Choosing moments to bound the energy of the complete graph on 5 sites in the Hubbard model

The five sites have one orbital each, and the 10 bonds are 1–2–3–4–5, 1–3, 1–4, 1–5, 2–4, 2–5 and 3–5. The Hamiltonian is H = −t Σ hᵢⱼ + U Σ nᵢ↑nᵢ↓, where hᵢⱼ = Σσ (c†ᵢσ cⱼσ + h.c.) hops along a bond. Here t = 1 and U = 4, so energies are in units of t.

E₀ is the lowest energy of this finite lattice model with three electrons. Which of eight families of constraints raise a lower bound on it most cheaply?

Bounds are rounded outwards (lower ones down, upper ones up, after a tiny safety margin that can shift even round values). Unless stated otherwise, gaps and percentages come from the printed numbers, and those marked ≤ are rounded up.

The one-electron levels are −4 and 1 (four times), so three free electrons leave an open shell, with one in the four orbitals at 1, at a total of −7.00. With the interaction, the best determinant found gives E₀ ≤ −5.60555, and a numerical eigenvector of spin 1/2 over 50 determinants gives E₀ ≤ −5.87015. Their difference, 0.26460, serves as the correlation energy.

A ground state chosen with total Sᶻ = ½ makes the matrix ⟨A†B⟩ positive semidefinite for A, B in any list of operators, and has ⟨A†(Σnᵢ − 3)⟩ = ⟨A†(Sᶻ − ½)⟩ = 0, so the least ⟨H⟩ under these conditions is a lower bound. The first list has 1, cᵢσ, nᵢ, nᵢ↑nᵢ↓, cᵢ↑cᵢ↓, the spins Sᵢ and their adjoints. Operators that lead to an impossible sector are set to annihilate the state. Averaging over the 120 permutations of the sites that preserve H leaves 13 unknown moments, and the bound is −7.00001, which up to rounding is no better than dropping the interaction.

At site 1 the equations of motion are
  [c₁↑, H] = −c₂↑ − c₃↑ − c₄↑ − c₅↑ + 4n₁↓c₁↑,
  [n₁↓c₁↑, H] = 4n₁↓c₁↑ − (n₁↓c₂↑ − S⁻₁c₂↓ + c†₂↓c₁↑c₁↓) − (n₁↓c₃↑ − S⁻₁c₃↓ + c†₃↓c₁↑c₁↓) − (n₁↓c₄↑ − S⁻₁c₄↓ + c†₄↓c₁↑c₁↓) − (n₁↓c₅↑ − S⁻₁c₅↓ + c†₅↓c₁↑c₁↓).
They suggest some of these eight candidates, each taken together with adjoints, spin-rotated images and i ↔ j:
- Hubbard operators: nᵢ↓cᵢ↑ on the 5 sites
- bond hops: c†ᵢσ cⱼσ′ on the 10 bonds
- bond pairs: cᵢσ cⱼσ′ on the 10 bonds
- spin-dressed electrons: Sᶻᵢcⱼ↑ + S⁻ᵢcⱼ↓ on the 10 bonds
- pair-dressed holes: c†ⱼ↓cᵢ↑cᵢ↓ on the 10 bonds
- spin-3/2 operators: S⁺ᵢcⱼ↓ on the 10 bonds
- assisted hops: Σσ (nᵢ,−σ − ½)c†ᵢσ cⱼσ on the 10 bonds
- three-site operators: the spin-½ parts of c†cc, one factor per site, on the 10 connected triples

Each round tries every candidate left. The table gives the share of the remaining gap that it closes, and in brackets the moments that it adds. Of those that close at least 2% and a third of the round's largest share, the best per added moment is kept. A row ends when its family is kept. We stop after three rounds. Figures for sets whose bounds aren't printed use unrounded values.

candidate | round 1 | round 2 | round 3
Hubbard operators | 89% (4)
bond hops | 98% (11) | 79% (9) | >99.9% (2)
bond pairs | 68% (9) | 62% (7)
spin-dressed electrons | 0% (14) | 81% (11) | 49% (9)
pair-dressed holes | 43% (11) | 37% (11) | 79% (8)
spin-3/2 operators | 0% (20) | 95% (17) | 87% (14)
assisted hops | 14% (15) | 0% (11) | 0% (9)
three-site operators | 0.2% (25) | 0% (29) | 51% (23)

round | added | moments | largest block | seconds for the kept set | E₀ ≥ | gap/correlation energy
1 | Hubbard operators | 17 | 5 | 0.04 | −6.00001 | 49%
2 | bond pairs | 24 | 7 | 0.05 | −5.92013 | 19%
3 | bond hops | 26 | 15 | 0.06 | −5.87017 | ≤0.01%

The spin-3/2 operators work together with the Hubbard operators: they raise the bound by under 0.001 in round 1, but by 0.123 in round 2. Once the Hubbard operators are in, the gain from bond hops falls from 1.103 to 0.103.

Here are some uncertified moments of the optima found, beside the symmetry-averaged trial state's.

moment | round 1 | round 2 | round 3 | trial state
⟨n₁↑n₁↓⟩ | 0.029 | 0.035 | 0.038 | 0.038
⟨h₁₂⟩ | 0.657 | 0.662 | 0.663 | 0.663

The mean occupations per one-electron orbital, each rounded on its own, are:

level | round 1 | round 2 | round 3 | trial state
−4.000 | 1.914 | 1.923 | 1.927 | 1.927
1.000 | 0.271 | 0.269 | 0.268 | 0.268

With the multipliers checked in interval arithmetic, the families kept give −5.87017 ≤ E₀ ≤ −5.87015. For other values of U, here is the bracket with the first list and Hubbard operators, and the share of it that one more family closes.

U | −8 | −2 | 1 | 2 | 8 | 16
E₀ ≤ | −12.435 | −7.952 | −6.634 | −6.331 | −5.311 | −4.804
E₀ ≥ | −12.773 | −8.001 | −6.646 | −6.373 | −5.624 | −5.234
bond hops | 63% | 97% | 84% | 83% | 76% | 79%
bond pairs | 22% | 37% | 41% | 55% | 64% | 61%
spin-dressed electrons | 9% | 41% | 67% | 73% | 86% | 87%
pair-dressed holes | 43% | 50% | 45% | 42% | 40% | 50%
spin-3/2 operators | 68% | 92% | 96% | 95% | 96% | 95%
assisted hops | 0% | 0% | <0.1% | <0.1% | 6% | 27%
three-site operators | 0% | 0% | <0.1% | 0% | 1% | 7%